Two spin-½ fermions on a ring with a well

Two spin-½ fermions (ħ = m = 1) move in the continuum on a ring of circumference 16, with −8 ≤ x ≤ 8, in the potential v(x) = −0.5χ[−0.25, 0.25], where χ is 1 on its interval and 0 elsewhere. They have the softened dipolar repulsion w(r) = 0.5/(r² + 0.5625)^(3/2) along the chord r = (16/π)|sin(πΔx/16)|. E is the lowest singlet without flux. What does a flux Φ of half a quantum do?

Bounds, including those on w and one-particle levels, are rounded outwards (lower ones down, upper ones up). Tabulated gaps come from the printed numbers.

The lowest one-particle levels are:
Φ | orbital | free wavenumber | energy to first order in v | certified at least
0 | 1 | 0 | 0 − 0.0156 | −0.0312
0 | 2, 3 | ±(1/8)π | 0.0771 − 0.0156 ± 0.0155 | 0.0482, 0.0770
0 | 4, 5 | ±(1/4)π | 0.3084 − 0.0156 ± 0.0152 | 0.2789, 0.3080
½ | 1, 2 | ±(1/16)π | 0.0193 − 0.0156 ± 0.0156 | −0.0261, 0.0192
Dropping w gives E ≥ −2 × 0.0312 = −0.0624, and w ≥ w(16/π) ≥ 0.003 raises that to −0.0594.

A preliminary trial state gives E ≤ 0. Bazley's inequality w ≥ P[P(w + c)⁻¹P]⁻¹P − c holds for any projection P and shift c > 0. If P keeps the orbital products with energy under the cutoff 0 + c, all others stay at or above 0, and a finite matrix gives the bound. For the orbitals (1,1) alone, ⟨w⟩ ≈ 0.187 would become 1/11.06 − 0.05 ≈ 0.040 at c = 0.05. The cutoff 0.05 keeps (1,1), (1,2) and (1,3), where 1/(w + 0.05) ≈ [[11.059, −3.649, 0], [−3.649, 12.075, 0], [0, 0, 11.190]]. From unrounded entries and orbital energies, H becomes [[−0.012, 0.030, 0], [0.030, 0.059, 0], [0, 0, 0.085]], which gives −0.023. The best trial state's main configurations in the first eight orbitals have these uncertified weights.
orbitals | energy | in that matrix's lowest state | in the best trial state
(1,1) | −2 × 0.0312 = −0.0624 | 0.8797 | 0.6399
(1,2) | −0.0312 + 0.0482 = 0.0170 | 0.1203 | 0.2622
(2,2) | 2 × 0.0482 = 0.0964 | left out | 0.0602
(3,3) | 2 × 0.0770 = 0.1540 | left out | 0.0330
(4,4) | 2 × 0.2789 = 0.5578 | left out | 0.0016
(5,5) | 2 × 0.3080 = 0.6160 | left out | 0.0013
(3,5) | 0.0770 + 0.3080 = 0.3850 | left out | 0.0005
all others | – | under 0.0005 | 0.0013

Rayleigh–Ritz gives upper bounds, and gaps are relative to w's effect, 0.0593.
c | cutoff | states | lower | upper | gap | time
0.05 | 0.05 | 3 | −0.023 | 0.043 | 111% | 30 ms
0.3 | 0.3 | 8 | −0.0072 | 0.0004 | 13% | 30 ms
1 | 1 | 24 | −0.0039 | −0.0022 | 2.9% | 20 ms
3 | 3 | 65 | −0.00322 | −0.00299 | 0.39% | 30 ms
10 | 10 | 216 | −0.003136 | −0.003118 | 0.030% | 60 ms
At the fixed cutoff 3, c = 0.15 gives −0.004519, c = 1.5 gives −0.003374, c = 3 gives −0.003213 and c = 3.3 gives only the omitted states' 3 − 3.3 = −0.3. Altogether −0.003136 ≤ E ≤ −0.003118. Even without w, the enclosures of the orbital energies would leave a gap of 1.6×10⁻⁵.

The same method encloses the other states.
state | bound without w | main orbitals and weight | lower | upper | minus E
lowest triplet at Φ = 0 | 0.0170 | (1,2), over 99% | 0.026004 | 0.026019 | [0.029122, 0.029155]
lowest singlet at Φ = ½ | −0.0522 | (1,2), 92% | 0.021774 | 0.021791 | [0.024892, 0.024927]
lowest triplet at Φ = ½ | −0.0069 | (1,2), over 99% | 0.003311 | 0.003324 | [0.006429, 0.006460]
The flux raises the ground state by between 0.006429 and 0.006460. The ground state is a singlet at Φ = 0 and a triplet at Φ = ½.

Other repulsions give:
w | ground state at Φ = 0 | at Φ = ½ | shift
0.05/(r² + 0.5625)^(3/2) | singlet [−0.04626, −0.04624] | singlet [−0.03034, −0.03031] | [0.01590, 0.01595]
0.125/(r² + 0.5625)^(3/2) | singlet [−0.03056, −0.03054] | singlet [−0.00511, −0.00508] | [0.02543, 0.02548]
0.25/(r² + 0.5625)^(3/2) | singlet [−0.01638, −0.01636] | triplet [−0.00150, −0.00148] | [0.01486, 0.01490]
0.75/(r² + 0.5625)^(3/2) | singlet [0.00434, 0.00436] | triplet [0.00777, 0.00779] | [0.00341, 0.00345]